⁸Li in Elliott's model with spin–orbit coupling and pairing: Casimir bounds

⁸Li is modelled as one proton and three neutrons in the p shell, a finite basis of three oscillator orbitals, outside ⁴He. In MeV,
H = −0.1 Q·Q − Σl·s − 0.2 P,
where Q = Σ √(16π/5) r²Y₂ is Elliott's quadrupole operator within the shell (oscillator length 1), Σl·s is the spin–orbit coupling, and P is isovector pairing, which has the eigenvalue 3 on one fully coherent L = S = 0 pair. Bound the ground-state energy E.

Bounds are rounded outwards (lower ones down, upper ones up). Gaps come from the printed numbers.

E is at least the sum of the terms' separate minima, which group theory bounds. Q·Q = 4C − 3L(L + 1) ≤ 4C, with the SU(3) Casimir C = λ² + μ² + λμ + 3λ + 3μ. The orbital symmetry is a Young diagram of 4 boxes, with at most four columns (for the four spin–isospin states), the first two holding at least 3. Its greatest C comes from giving its rows to orbitals (n_z, n_x, n_y) in an extreme order, with λ = Σ(n_z − n_x) and μ = Σ(n_x − n_y). For [3 1],
3·(1,0,0) + (0,1,0) = (3, 1, 0), so (λ, μ) = (2, 1) and C = 16.
The three diagrams are:
diagram | quanta | (λ, μ) | C | −0.4 C
[3 1] | (3, 1, 0) | (2, 1) | 16 | −6.4
[2 2] | 2·(1,0,0) + 2·(0,1,0) = (2, 2, 0) | (0, 2) | 10 | −4
[2 1 1] | 2·(1,0,0) + (0,1,0) + (0,0,1) = (2, 1, 1) | (1, 0) | 4 | −1.6

Next, l·s is 1/2 in p3/2 and −1 in p1/2. Filling in that order with protons and with neutrons, Σl·s ≤ [1·(1/2)] + [3·(1/2)] = 2. The SO(5) quasi-spin Casimir gives P = (4 − v)(14 − v)/8 + [t(t + 1) − T(T + 1)]/2, when v nucleons of isospin t are unpaired. For T ≥ 1, its greatest values are 4 at (v, t, T) = (0, 0, 2), 3 at (2, 1, 1), 2 at (2, 0, 1), 1 at (2, 1, 2) and 0 at (4, 1, 1). Together, E ≥ −6.4 − 1·2 − 0.2·4 = −9.2 MeV.

The density-matrix conditions DQG (⟨O†O⟩ ≥ 0 for O quadratic in the nucleon operators) and T1, T2 (⟨O†O + OO†⟩ ≥ 0 for cubic O), averaged over isospin with ⟨T²⟩ ≥ 2, treat the terms together. The caps Q·Q ≤ 64, Σl·s ≤ 2 and P ≤ 4 can be added to them. Gaps to the best upper bound are shares of the quadrupole energy's cap, 6.4 MeV, and the relaxations' means are uncertified.
method | bound | gap | ⟨Q·Q⟩ | ⟨Σl·s⟩ | ⟨P⟩ | time
separate minima | ≥ −9.20 | 31% | – | – | – | –
DQG | ≥ −10.64 | 53% | 84.56 | 1.05 | 5.67 | 30 ms
DQG, caps | ≥ −9.11 | 30% | 64.00 | 1.91 | 4.00 | 30 ms
DQG, T1, T2 | ≥ −10.41 | 50% | 84.00 | 0.99 | 5.07 | 80 ms
DQG, T1, T2, caps | ≥ −9.09 | 29% | 64.00 | 1.88 | 4.00 | 80 ms
Hartree–Fock | ≤ −6.01 | – | 41.62 | 1.55 | 1.49 | 0.1 s
diagonalization | ≤ −7.22 | – | 53.56 | 1.35 | 2.58 | 7 ms

The DQG optimum exceeds Q·Q's cap by 20.56 and P's cap by 1.67. Adding one cap alone raises its bound to −9.25 for Q·Q and −10.25 for P, and the other changes nothing to these digits. With T1 and T2, the optimum exceeds Q·Q's cap by 20 and P's cap by 1.07. Bounding only the mean of T² admits states of lower isospin, for which these caps needn't hold. In the best trial state, the terms fall short of their caps by 0.1·(64 − 53.56) ≈ 1.04 MeV (Q·Q), 1·(2 − 1.35) ≈ 0.65 MeV (Σl·s) and 0.2·(4 − 2.58) ≈ 0.28 MeV (P). In all, −9.09 ≤ E ≤ −7.22 MeV, with the lower bound from the row for DQG, T1, T2 and caps, whose own certificate isn't printed. Any other diagram raises the separate minima by at least 2.4, and E is at most 1.98 above them, so the ground state has weight at least 1 − 1.98/2.4 ≥ 0.17 in [3 1].